A sum of squares for the Majorana–Hubbard model on a graph of six sites and seven bonds

The γᵢ are Hermitian, with γᵢγⱼ + γⱼγᵢ = 2δᵢⱼ, and act on 8 states, of both fermion parities. A string is a Hermitian product such as iγ₁γ₂, and squares to 1. Enclose the lowest eigenvalue E₀ of
  (a) H = iγ₁γ₂ + 3iγ₂γ₃ + iγ₃γ₄ + iγ₃γ₅ + 3iγ₄γ₅ + iγ₄γ₆ + iγ₅γ₆ − γ₂γ₃γ₄γ₆
  (b) H = iγ₁γ₂ + iγ₂γ₃ + iγ₃γ₄ + iγ₃γ₅ + iγ₄γ₅ + iγ₄γ₆ + iγ₅γ₆ − γ₂γ₃γ₄γ₅

Bounds are rounded outwards (lower ones down, upper ones up). Unless stated otherwise, percentages come from the rounded numbers as printed.

(a) Giving each term its own lowest eigenvalue, E₀ ≥ −12. The aim is to write the energy as a constant plus squares A†A, whose means cannot be negative. Take
  A₁ = 4 + iγ₃γ₄ + iγ₃γ₅ + 3iγ₄γ₅ + iγ₄γ₆ + iγ₅γ₆ − γ₂γ₃γ₄γ₆ + γ₂γ₄
    A₁†A₁ = 31 + 8iγ₃γ₄ + 8iγ₃γ₅ + 24iγ₄γ₅ + 8iγ₄γ₆ + 8iγ₅γ₆ − 8γ₂γ₃γ₄γ₆ + 4iγ₂γ₃ − 6iγ₂γ₅
  A₂ = 10γ₂ − 4iγ₁ + 10iγ₃ + 3iγ₅
    A₂†A₂ = 225 + 80iγ₁γ₂ + 200iγ₂γ₃ + 60iγ₂γ₅
Let W = 10A₁†A₁ + A₂†A₂, and compare it with the energy term by term:
operator | coefficient in W | in 80H
iγ₁γ₂ | 80 | 80
iγ₂γ₃ | 10·4 + 200 = 240 | 240
iγ₃γ₄ | 10·8 = 80 | 80
iγ₃γ₅ | 10·8 = 80 | 80
iγ₄γ₅ | 10·24 = 240 | 240
iγ₄γ₆ | 10·8 = 80 | 80
iγ₅γ₆ | 10·8 = 80 | 80
γ₂γ₃γ₄γ₆ | 10·(−8) = −80 | −80
iγ₂γ₅ | 10·(−6) + 60 = 0 | 0
1 | 10·31 + 225 = 535 | 0
So 80H = W − 535. As ⟨W⟩ ≥ 0, E₀ ≥ −107/16 = −6.6875.

For an upper bound, start from the uniform mixture with iγ₂γ₃ = iγ₄γ₅ = −1. With c = cos θ and s = sin θ, U = exp(iθG/2) has U†PU = cP + i·sPG if P anticommutes with G. Apply U in turn for
  G = iγ₁γ₃, c₁ = 24/25, s₁ = 7/25
  G = iγ₄γ₆, c₂ = 24/25, s₂ = −7/25
  G = iγ₃γ₄, c₃ = 40/41, s₃ = −9/41
  G = iγ₃γ₅, c₄ = 40/41, s₄ = 9/41
Only products of the fixed strings have nonzero means in the starting state, so ⟨iγ₁γ₂⟩ = −s₁ = −7/25, ⟨iγ₂γ₃⟩ = −c₁c₃c₄ = −1536/1681, ⟨iγ₃γ₄⟩ = −c₂c₃s₄ = −1728/8405, ⟨iγ₃γ₅⟩ = c₂s₃ = −216/1025, ⟨iγ₄γ₅⟩ = −c₂c₃c₄ = −1536/1681, ⟨iγ₄γ₆⟩ = 0, ⟨iγ₅γ₆⟩ = s₂c₄ = −56/205, ⟨γ₂γ₃γ₄γ₆⟩ = c₁s₂s₃s₄ = 13608/1050625. This gives ⟨H⟩ = −7/25 + 3·(−1536/1681) − 1728/8405 − 216/1025 + 3·(−1536/1681) − 56/205 − 13608/1050625 ≤ −6.4648.

Hence −6.6875 ≤ E₀ ≤ −6.4648, a gap of 3.4% of the trial energy's depth below the spectrum's mean (at 0). Numerically (uncertified) E₀ ≈ −6.5529, so the lower bound has 60% of the slack. Of the unrounded lower bound's slack in the ground state, in shares rounded to add up, the squares in turn hold 59%, 41%.

(b) Term by term, E₀ ≥ −8. Take
  A₁ = 12 + iγ₂γ₃ + 5iγ₃γ₄ + 5iγ₃γ₅ + 4iγ₄γ₅ + 5iγ₄γ₆ + 5iγ₅γ₆ − 2γ₂γ₃γ₄γ₅ + (1 − i)γ₂γ₄ + (1 + i)γ₂γ₅ + iγ₂γ₃γ₄γ₆ − iγ₂γ₃γ₅γ₆
    A₁†A₁ = 271 + 60iγ₂γ₃ + 122iγ₃γ₄ + 122iγ₃γ₅ + 104iγ₄γ₅ + 116iγ₄γ₆ + 116iγ₅γ₆ − 96γ₂γ₃γ₄γ₅ − 36iγ₂γ₄ + 36iγ₂γ₅ − 2γ₂γ₃γ₄γ₆ − 2γ₂γ₃γ₅γ₆ − 20iγ₂γ₆
  A₂ = 6γ₂ − 5iγ₁ + 3iγ₃ + iγ₄ − iγ₅ + iγ₆ + γ₂γ₃γ₄ − γ₂γ₃γ₅ − γ₃γ₄γ₅
    A₂†A₂ = 76 + 60iγ₁γ₂ + 32iγ₂γ₃ + 18iγ₂γ₄ − 18iγ₂γ₅ + 12iγ₂γ₆ − 2iγ₃γ₄ − 2iγ₃γ₅ − 12γ₂γ₃γ₄γ₅ + 6iγ₄γ₅
Let W = A₁†A₁ + 2A₂†A₂:
operator | in W | in 120H
iγ₁γ₂ | 2·60 = 120 | 120
iγ₂γ₃ | 60 + 2·32 = 124 | 120
iγ₃γ₄ | 122 + 2·(−2) = 118 | 120
iγ₃γ₅ | 122 + 2·(−2) = 118 | 120
iγ₄γ₅ | 104 + 2·6 = 116 | 120
iγ₄γ₆ | 116 | 120
iγ₅γ₆ | 116 | 120
γ₂γ₃γ₄γ₅ | −96 + 2·(−12) = −120 | −120
iγ₂γ₄ | −36 + 2·18 = 0 | 0
iγ₂γ₅ | 36 + 2·(−18) = 0 | 0
γ₂γ₃γ₄γ₆ | −2 | 0
γ₂γ₃γ₅γ₆ | −2 | 0
iγ₂γ₆ | −20 + 2·12 = 4 | 0
1 | 271 + 2·76 = 423 | 0
So 120H = W − 423 − 4iγ₂γ₃ + 2iγ₃γ₄ + 2iγ₃γ₅ + 4iγ₄γ₅ + 4iγ₄γ₆ + 4iγ₅γ₆ + 2γ₂γ₃γ₄γ₆ + 2γ₂γ₃γ₅γ₆ − 4iγ₂γ₆. As ⟨W⟩ ≥ 0 and no string's mean exceeds 1 in size, E₀ ≥ (−423 − 4 − 2 − 2 − 4 − 4 − 4 − 2 − 2 − 4)/120 = −451/120 ≥ −3.7584.

For an upper bound, start from the state with iγ₁γ₂ = iγ₃γ₄ = iγ₅γ₆ = −1. Apply U in turn for
  G = iγ₄γ₆, c₁ = 15/17, s₁ = 8/17
  G = iγ₂γ₄, c₂ = 12/13, s₂ = 5/13
Then ⟨iγ₁γ₂⟩ = −c₂ = −12/13, ⟨iγ₂γ₃⟩ = −c₁s₂ = −75/221, ⟨iγ₃γ₄⟩ = −c₁c₂ = −180/221, ⟨iγ₃γ₅⟩ = ⟨iγ₄γ₆⟩ = ⟨γ₂γ₃γ₄γ₅⟩ = 0, ⟨iγ₄γ₅⟩ = −s₁c₂ = −96/221, ⟨iγ₅γ₆⟩ = −c₁ = −15/17. This gives ⟨H⟩ = −12/13 − 75/221 − 180/221 − 96/221 − 15/17 = −750/221 ≤ −3.3936.

Hence −3.7584 ≤ E₀ ≤ −3.3936, a gap of 11% of the trial energy's depth below the spectrum's mean (at 0). Numerically E₀ ≈ −3.5280, so the lower bound has 63% of the slack. The squares hold 9%, 10%, and the leftover terms 81%.